Hydrogen in a hard sphere with an electric field

In atomic units and without spin, H = ½p² − 1/r + 0.6z in the continuum ball r < 3, with ψ = 0 at its wall. Enclose E, the lowest level with L_z = 2. Levels are counted within that sector.

Bounds are rounded outwards (lower ones and floors down, upper ones up). Gaps come from the printed numbers.

Split off U = 0.6z, which is at least −1.8 in the ball. The rest separates, and local energies bound its first levels:
level | orbital | at least | with U = −1.8
1 | 3d | 1.292 | −0.508
2 | 4f | 2.203 | 0.403
3 | 5g | 3.237 | 1.437
4 | 4d | 3.909 | 2.109

Try f = r²(3 − r)Y(2, 2), where Y(ℓ, m) are normalized spherical harmonics with Condon–Shortley signs.
  zY(2, 2) = r[(√7/7)Y(3, 2)], and ⟨r⟩ = 21/10.
With ⟨½p²⟩ = 2 and ⟨1/r⟩ = 1/2, E ≤ 2 − 0.5 ≤ 1.500, and the variance is 1.986. Temple's bound E ≥ ⟨H⟩ − variance/(ρ − ⟨H⟩) needs a floor ρ under level 2 but above ⟨H⟩, and 0.403 is too low.

To raise it, replace U by sU − 1.8(1 − s), so that every level rises with s. A floor ρ for one level then stays valid at larger s. There, each negative root of (H − ρ)v = μ(H − ρ)²v in a basis gives a floor ρ + 1/μ for one of the levels below (Lehmann). With 105 polynomials, and each s chosen beforehand from their Ritz values:
s | floor used | new floors, from level 1 | seconds, given the matrices
0.35 | 2.109 for level 4 | 0.096, 1.023, 2.062 | 0.005
0.95 | 2.062 for level 3 | 1.019, 2.033 | 0.005
With ρ = 2.033 as the floor for level 2, the single function f gives E ≥ 1.5000 − 1.986/0.533 ≥ −2.3. Four orthogonal functions, each normalized, do better:
function | row of H | row of H² | coefficient
r²(3 − r)Y(2, 2) | 1.50000, 0.84437, 0.48542, 0 | 4.23564, 9.97648, 2.15070, 1.16487 | 50
r²(3 − r)(r − 21/10)Y(2, 2) | 0.84437, 4.74339, 0.17566, 0.42193 | 9.97648, 44.09248, 2.32752, 5.77961 | −11
r³(3 − r)Y(3, 2) | 0.48542, 0.17566, 2.59722, 1.35887 | 2.15070, 2.32752, 12.19054, 25.23412 | −12
r³(3 − r)(r − 9/4)Y(3, 2) | 0, 0.42193, 1.35887, 6.92130 | 1.16487, 5.77961, 25.23412, 99.73092 | 3
That mixture has ⟨H⟩ ≈ 3169.61879/2774 ≈ 1.14262, ⟨H²⟩ ≈ 3787.9535/2774 ≈ 1.36552 and variance 0.0599, so 1.075 ≤ E ≤ 1.143.

Lehmann's lower bound is Temple's for the best mixture. Here it and Ritz's upper bound use polynomials in r, x, y and z that vanish at the wall, and Δ ≈ 1.02 is the distance to level 2.
degree | functions | Lehmann from 2.033 | Ritz | gap/Δ | seconds, given the matrices
3 | 1 | −2.3 | 1.6 | 3.8 | 0.004
4 | 3 | 1.02 | 1.17 | 0.15 | 0.003
5 | 6 | 1.078 | 1.099 | 0.021 | 0.003
6 | 10 | 1.0872 | 1.0909 | 0.0036 | 0.003
7 | 15 | 1.08975 | 1.09023 | 4.7e-4 | 0.004
9 | 28 | 1.0901899 | 1.0901917 | 1.8e-6 | 0.004
11 | 45 | 1.0901915850 | 1.0901915872 | 2.2e-9 | 0.005
The first floor, 0.403, is below E itself.

The best function has ⟨z⟩ ≈ −0.645 (f has 0), and its largest weights are 0.8151 on Y(2, 2), 0.1721 on Y(3, 2), 0.0123 on Y(4, 2), 4.3e-4 on Y(5, 2) and 8.5e-6 on Y(6, 2) (uncertified).

Scaling the applied field:
factor | steps in s | level 2's floor before | after | lower | upper
0.1 | 1 | 2.023 | 2.202 | 1.29067 | 1.29068
0.3 | 1 | 1.663 | 2.195 | 1.27373 | 1.27374
0.7 | 2 | 0.943 | 2.160 | 1.19109 | 1.19110
1 | 2 | 0.403 | 2.033 | 1.09019 | 1.09020
1.3 | 4 | −0.137 | 2.050 | 0.96026 | 0.96027